Delsarte–Yudin bounds for 117 axes on ℝP¹² with the image-screened repulsion 1/r − 1/√(r² + 1)

N = 117 undirected axes in ℝ¹³ act as classical particles. Two at an angle θ have the distance r = sin θ. The energy E sums 1/r − 1/√(r² + 1) over all 6786 pairs, and E₀ is its minimum.

Bounds are rounded outwards (lower ones down, upper ones up). Gaps come from the printed bounds, and shares of the gap are rounded so that they add up.

Write 1/r − 1/√(r² + 1) as f(t), with t = cos²θ. The zonal polynomials of ℝP¹² are P₁ = (13t − 1)/12, P₂ = (85t² − 30t + 1)/56, P₃ = (2261t³ − 1615t² + 255t − 5)/896, P₄ = (10925t⁴ − 12236t³ + 3990t² − 380t + 5)/2304, … By the addition theorem, each structure factor S_k = 1 + (2/117) Σ_pairs P_k(t) is a sum of squares. For h = Σ c_k P_k,
E = 6844.5 c₀ − 58.5 h(1) + Σ_pairs (f − h) + 58.5 Σ_(k≥1) c_k S_k,
so E₀ ≥ 6844.5 c₀ − 58.5 h(1) if h ≤ f and c₁, c₂, … ≥ 0.

Where should h touch f? The uniform moments are ⟨t^j⟩ = 1/13, 1/65, 1/221, … If S₁ to S_m vanished, a particle's 116 partners would have Σ t^j = 117⟨t^j⟩ − 1 = 8, 4/5, −8/17, … up to j = m. Rule m, the Gauss or Radau quadrature for these sums, puts w partners at each root t of a polynomial. As f's derivatives are nonnegative, its Hermite interpolant there is an h ≤ f. Each has c_k ≥ 0, and proves E₀ ≥ 58.5 Σ w f. The last column is the rule's own 1 + Σ w P_(m+1)(t), which no real configuration can make negative. All entries are calculated from the unrounded t and w.
m | polynomial | t (w) | f(t) | lower bound | S_(m+1)
1 | 29t − 2 | 2/29 (116) | 0.3168 | 2149.48 | −0.38
2 | t(10t − 1) | 0 (36), 1/10 (80) | 0.2929, 0.3286 | 2154.757 | 1.4
At m = 3, 85t² + 180t − 13 has a root outside (0, 1). Rule 2 has S₄ = 0.93, S₅ = 0.96, S₆ = 1.1, S₇ = 0.96, S₈ = 1.0, and nothing negative up to k = 14, so by duality those degrees add nothing.

For an explicit h of degree 2, round the nodes to 0, 0.1, 0.1 (doubled where h is tangent). Calculated unrounded and shown to 7 decimals, f's divided differences are
order 0: 0.2928932, 0.3286163, 0.3286163
order 1: 0.3572308, 0.3946922
order 2: 0.3746133
h = 0.2928932 + 0.3572308t + 0.3746133t(t − 0.1)
= 0.2928932 + 0.3197695t + 0.3746133t²
= 0.3232542 + 0.4172178 P₁ + 0.246804 P₂.
Here f − h = t(t − 0.1)² f⁽³⁾(ξ)/6 ≥ 0, h(1) = 0.987276 and E₀ ≥ 2154.75.

The best of 463 numerical descents has, numerically, 117 inequivalent sites, with t from 7×10⁻⁸ to 0.222. Its verified energy gives 2154.757 ≤ E₀ ≤ 2155.384. Random positions average 2202.49, so the correlation energy (the amount that the upper bound saves) is 47.11. Relative to the correlation energy, the gap is 13% at degree 1 and 1.3% at 2.

Of the remaining gap of 0.627, Σ (f − h) supplies 47.9% (all shares are uncertified, and from unrounded values). Here the trial's pairs are assigned to the relaxed optimum's nearest shell in t:
r | partners, relaxed | partners, trial | share of gap
0.949 | 80.0 | 70.58 | 33.5%
1.000 | 36.0 | 45.42 | 14.4%
The S_k supply 52.1%. Forbidding P_k at degree 2 adds the last column to the relative gap. A 0 means zero within the solvers' tolerance.
k | c_k | relaxed S_k | trial S_k | share of gap | loss
1 | 0.417 | 0 | 4.0×10⁻⁵ | 0.2% | 355%
2 | 0.247 | 0 | 0.023 | 51.9% | 11%

No slack term can exceed the gap, so a ground state has every r ≥ 0.42 (by interval bounds on the last f − h; the trial's least is 0.882) and S₁ ≤ 0.627/(58.5c₁) ≤ 0.026.